Choosing moments to bound the energy of a C₁₄H₁₂ hydrocarbon with two hexagons in the Pariser–Parr–Pople model

The molecule is C₁₄H₁₂, with the SMILES C=CC=Cc1ccc2ccccc2c1. Its 14 carbons, numbered in that order, have one π orbital each, and the 15 bonds are 1–2–…–14, 5–14 and 8–13. The Hamiltonian is H = −Σ tᵢⱼhᵢⱼ + U Σ nᵢ↑nᵢ↓ + Σ Vᵢⱼ(nᵢ − 1)(nⱼ − 1), where hᵢⱼ = Σσ (c†ᵢσ cⱼσ + h.c.) hops along a bond. The hopping tᵢⱼ is 2.6 eV on 1–2 and 3–4, 2.2 eV on 2–3 and 4–5, and 2.4 eV on the other bonds, with U = 11.13 eV. The geometry is idealized as flat, with bonds of 1.4 Å, regular rings, radial bonds from the rings and 120° angles in the chains; 1–2–3–4, 2–3–4–5 and 3–4–5–14 are trans. The last sum has each pair of atoms once. At r Å apart, Vᵢⱼ is the Mataga–Nishimoto form U/(1 + Ur/14.4) rounded to 0.01 eV, which at the shortest distances gives 5.35 eV at 1.40 Å, 3.87 eV at 2.425 Å and 3.52 eV at 2.80 Å.

E₀ is the lowest energy of this finite lattice model with 14 π electrons. Which of 10 families of constraints raise a lower bound on it most?

Bounds are rounded outwards (lower ones down, upper ones up). Unless stated otherwise, gaps and percentages come from the printed numbers.

The Hückel levels are ±5.614, ±4.488, ±3.673, ±3.148, ±2.652, ±1.737 and ±1.203 eV, so 14 free electrons close a shell below a gap of 2.406 eV, at a total of −45.03 eV. With the interaction, the best determinant found, which breaks spin symmetry with |n↑ − n↓| up to 0.60, gives E₀ ≤ −24.396 eV, and a matrix-product state of bond dimension 200 gives E₀ ≤ −27.713 eV. Their difference, 3.317 eV, serves as the correlation energy.

A ground state makes the matrix ⟨A†B⟩ positive semidefinite for A, B in any list of operators, and has ⟨A†(Σnᵢ − 14)⟩ = 0, so the least ⟨H⟩ under these conditions is a lower bound. The first list has 1, cᵢσ, nᵢ, nᵢ↑nᵢ↓, cᵢ↑cᵢ↓, the spins Sᵢ and their adjoints. Averaging over spin rotations and particle–hole conjugation leaves 427 unknown moments, and the bound is −45.031 eV, which up to rounding is no better than dropping the interaction. No state has the optimal moments found. They make atom 2 empty, single and double with probabilities p₀ = 0.000, p₁ = 1.000 and p₂ = 0.000, for which Cauchy–Schwarz limits √(⟨h₁₂⟩² + ⟨h₂₃⟩²) to √(8p₁)(√p₀ + √p₂) = 0.00, yet they have √(1.816² + 0.827²) = 2.00.

At atom 5 the equations of motion are
  [c₅↑, H] = −2.2c₄↑ − 2.4c₆↑ − 2.4c₁₄↑ + 11.13n₅↓c₅↑ + φc₅↑,
  [n₅↓c₅↑, H] = 11.13n₅↓c₅↑ + φn₅↓c₅↑ − 2.2(n₅↓c₄↑ − S⁻₅c₄↓ + c†₄↓c₅↑c₅↓) − 2.4(n₅↓c₆↑ − S⁻₅c₆↓ + c†₆↓c₅↑c₅↓) − 2.4(n₅↓c₁₄↑ − S⁻₅c₁₄↓ + c†₁₄↓c₅↑c₅↓),
where φ = 5.35(n₄ − 1) + 5.35(n₆ − 1) + 5.35(n₁₄ − 1) + 3.87(n₃ − 1) + … is the potential of the other atoms.
They suggest some of these 10 candidates, each taken together with adjoints, spin-rotated images and i ↔ j:
- Hubbard operators: nᵢ↓cᵢ↑ on the 14 atoms
- bond hops: c†ᵢσ cⱼσ′ on the 15 bonds
- spin-dressed electrons: Sᶻᵢcⱼ↑ + S⁻ᵢcⱼ↓ on the 15 bonds
- charge-dressed electrons: nᵢcⱼ↑ on the 15 bonds
- electron triples: cᵢ↑cᵢ↓cⱼ↑ on the 15 bonds
- assisted hops: Σσ (nᵢ,−σ − ½)c†ᵢσ cⱼσ on the 15 bonds
- distant spin dressings: Sᶻᵢcₖ↑ + S⁻ᵢcₖ↓ on the 19 pairs i, k two bonds apart
- distant pairs: cᵢσ cₖσ′ on the 19 pairs i, k two bonds apart
- two-site density matrices: ρ ⪰ 0 on the 15 bonds
- three-site density matrices: ρ ⪰ 0 on the 19 connected triples

Each round tries every candidate left. The table gives the share of the remaining gap that it closes, and the best is kept. A row ends when its family is kept, and too large means over 3500 moments. We stop after five rounds. Figures for sets whose bounds aren't printed use unrounded values.

candidate | round 1 | round 2 | round 3 | round 4 | round 5
Hubbard operators | 75% | 22% | 29% | 20% | 13%
bond hops | 84%
spin-dressed electrons | 0% | 25%
charge-dressed electrons | 52% | 2% | 7% | 3% | too large
electron triples | 0% | 4% | 3% | 1% | 0%
assisted hops | 38% | 12% | 20% | 20%
distant spin dressings | 0% | 1% | 1% | 11% | too large
distant pairs | 0% | 0% | 0% | 0% | 0%
two-site density matrices | 28% | 1% | 8% | 0% | 0%
three-site density matrices | 65% | 9% | 35%

round | added | moments | largest block | seconds for the kept set | E₀ ≥ | gap/correlation energy
1 | bond hops | 1008 | 30 | 1.1 | −30.457 | 83%
2 | spin-dressed electrons | 1375 | 44 | 2.0 | −29.763 | 62%
3 | three-site density matrices | 1926 | 44 | 6.3 | −29.053 | 40%
4 | assisted hops | 2898 | 60 | 17 | −28.780 | 32%
5 | Hubbard operators | 3120 | 60 | 18 | −28.644 | 28%

The three-site density matrices work together with the spin-dressed electrons: they raise the bound by 0.241 eV in round 2, but by 0.710 eV in round 3. Once the bond hops are in, the gain from Hubbard operators falls from 12.990 eV to 0.595 eV. Leaving one family out of the final set multiplies its gap by 2.3 (bond hops), 1.59 (spin-dressed electrons), 1.39 (three-site density matrices), 1.15 (assisted hops) and 1.15 (Hubbard operators).

Here are some uncertified moments of the optima found, beside the trial state's. Some spin correlations are left out.

moment | round 1 | round 2 | round 5 | trial state
⟨n₁↑n₁↓⟩ | 0.121 | 0.122 | 0.126 | 0.128
⟨n₂↑n₂↓⟩ | 0.139 | 0.140 | 0.148 | 0.147
⟨n₃↑n₃↓⟩ | 0.134 | 0.137 | 0.146 | 0.148
⟨n₄↑n₄↓⟩ | 0.135 | 0.139 | 0.145 | 0.147
⟨n₅↑n₅↓⟩ | 0.148 | 0.152 | 0.170 | 0.175
⟨n₆↑n₆↓⟩ | 0.138 | 0.142 | 0.155 | 0.162
⟨n₇↑n₇↓⟩ | 0.137 | 0.140 | 0.153 | 0.159
⟨h₁₂⟩ | 1.565 | 1.583 | 1.617 | 1.647
⟨h₂₃⟩ | 0.810 | 0.777 | 0.711 | 0.651
⟨h₃₄⟩ | 1.452 | 1.486 | 1.527 | 1.573
⟨h₄₅⟩ | 0.856 | 0.794 | 0.724 | 0.624
⟨h₅₆⟩ | 1.114 | 1.067 | 1.042 | 1.029
⟨h₅,₁₄⟩ | 1.194 | 1.192 | 1.216 | 1.273
⟨h₆₇⟩ | 1.283 | 1.307 | 1.331 | 1.355
⟨S₁·S₂⟩ | – | −0.466 | −0.480 | −0.496
⟨S₂·S₃⟩ | – | −0.132 | −0.120 | −0.090
⟨S₃·S₄⟩ | – | −0.407 | −0.438 | −0.447
⟨S₄·S₅⟩ | – | −0.120 | −0.119 | −0.074
⟨S₅·S₆⟩ | – | −0.198 | −0.209 | −0.188
⟨S₅·S₁₄⟩ | – | −0.251 | −0.284 | −0.288

With the multipliers checked in interval arithmetic, the families kept give −28.644 ≤ E₀ ≤ −27.713 eV.